Quantum Max Cut on a graph with 6 vertices and 10 edges

On 6 qubits, hᵢⱼ = (1 − SWAPᵢⱼ)/2 projects on a singlet. Bound the top eigenvalue λ of Σ hᵢⱼ over the 10 edges 1–2, 1–6, 2–3, 2–5, 2–6, 3–4, 3–6, 4–5, 4–6, 5–6.

Bounds are rounded outwards (lower ones down, upper ones up). Percentages come from the printed bounds, and the share of λ that the matching achieves is rounded down.

Any state's score bounds λ from below. A maximum cut, {1,3,5} | {2,4,6}, misses 2–6, 4–6, and scores 8/2 as a product state. Singlets on the matching 1–6, 2–5, 3–4 leave 1/4 on the other edges, and score 3 + 7/4 = 4.75.

From above, a star of d edges has Σh ≤ (d+1)/2, so the positive parts of 2⟨h⟩ − 1 form a fractional matching. Its dual, yᵢ + yⱼ ≥ 1 with y = 1 on {2,4,6} (0 elsewhere), gives λ ≤ (10 + 3)/2 = 6.5.

Squares of Hermitian operators are nonnegative, and expand by h² = h and {hᵢⱼ, hᵢₖ} = (hᵢⱼ + hᵢₖ − hⱼₖ)/2. Images are under (3 5).
  (2 − (h₁₂ + h₂₃ + h₂₅))² = 4 − 2(h₁₂ + h₂₃ + h₂₅) − 0.5(h₁₃ + h₁₅ + h₃₅), weight 30
  (7 − 4(h₂₃ + h₃₄) − 3h₃₆)² = 49 − 26(h₂₃ + h₃₄) − 21h₃₆ − 8h₂₄ − 6(h₂₆ + h₄₆), weight 6, 2 images
  (3 − 2h₁₆ − (h₃₆ + h₄₆ + h₅₆))² = 9 − 5h₁₆ − 3(h₃₆ + h₄₆ + h₅₆) − (h₁₃ + h₁₄ + h₁₅) − 0.5(h₃₄ + h₃₅ + h₄₅), weight 12
  (3 − 2(h₁₂ + h₁₆ + h₂₆))² = 9 − 6(h₁₂ + h₁₆ + h₂₆), weight 26
  (3 − 2(h₃₄ + h₃₆ + h₄₆))² = 9 − 6(h₃₄ + h₃₆ + h₄₆), weight 9, 2 images
The weighted sum is ≥ 0, with constant 30×4 + 2×6×49 + 12×9 + 26×9 + 2×9×9 = 1212. Dropping non-edges, each coefficient of −h should reach 216:
  1–2: 30×2 + 26×6 = 216
  1–6: 12×5 + 26×6 = 216
  2–3, 2–5: 30×2 + 6×26 = 216
  2–6: 2×6×6 + 26×6 = 228
  3–4, 4–5: 6×26 + 12×0.5 + 9×6 = 216
  3–6, 5–6: 6×21 + 12×3 + 9×6 = 216
  4–6: 2×6×6 + 12×3 + 2×9×6 = 216
So λ ≤ 1212/216 < 5.6112.

Diagonalization certifies 5.45160 ≤ λ ≤ 5.45161. Measured from the lower end, the stars are 19% off and these squares 2.9%. At level k of a hierarchy, a semidefinite program finds the best sum of squares of degree-k polynomials in Paulis or swaps:
  Pauli level 1 (11 moments): λ ≤ 7.0474, 29% off
  swap level 1 (38 moments): λ ≤ 5.45161, <0.001% off
  Pauli level 2 (38 moments): λ ≤ 5.45161, <0.001% off
  swap level 2 (47 moments, 0.2 s): λ ≤ 5.45161, <0.001% off

Total spin 3 scores 0. For each lower total spin S, the top eigenvalue, and its bound from swap level 1 with ⟨hS²⟩ = S(S+1)⟨h⟩ imposed:
  S = 2, irrep [5,1], dimension 6 − 1 = 5: 3; bound 3.001
  S = 1, irrep [4,2], dimension 15 − 6 = 9: x/2 ≈ 4.741, where x³ − 23x² + 173x − 425 = 0; bound 4.741
  S = 0, irrep [3,3], dimension 20 − 15 = 5: x/2 ≈ 5.452, where x³ − 26x² + 220x − 604 = 0; bound 5.452
Only S = 0 has a bound reaching λ.

By the printed squares alone, the matching achieves 4.75/5.6112 ≥ 84.6% of λ.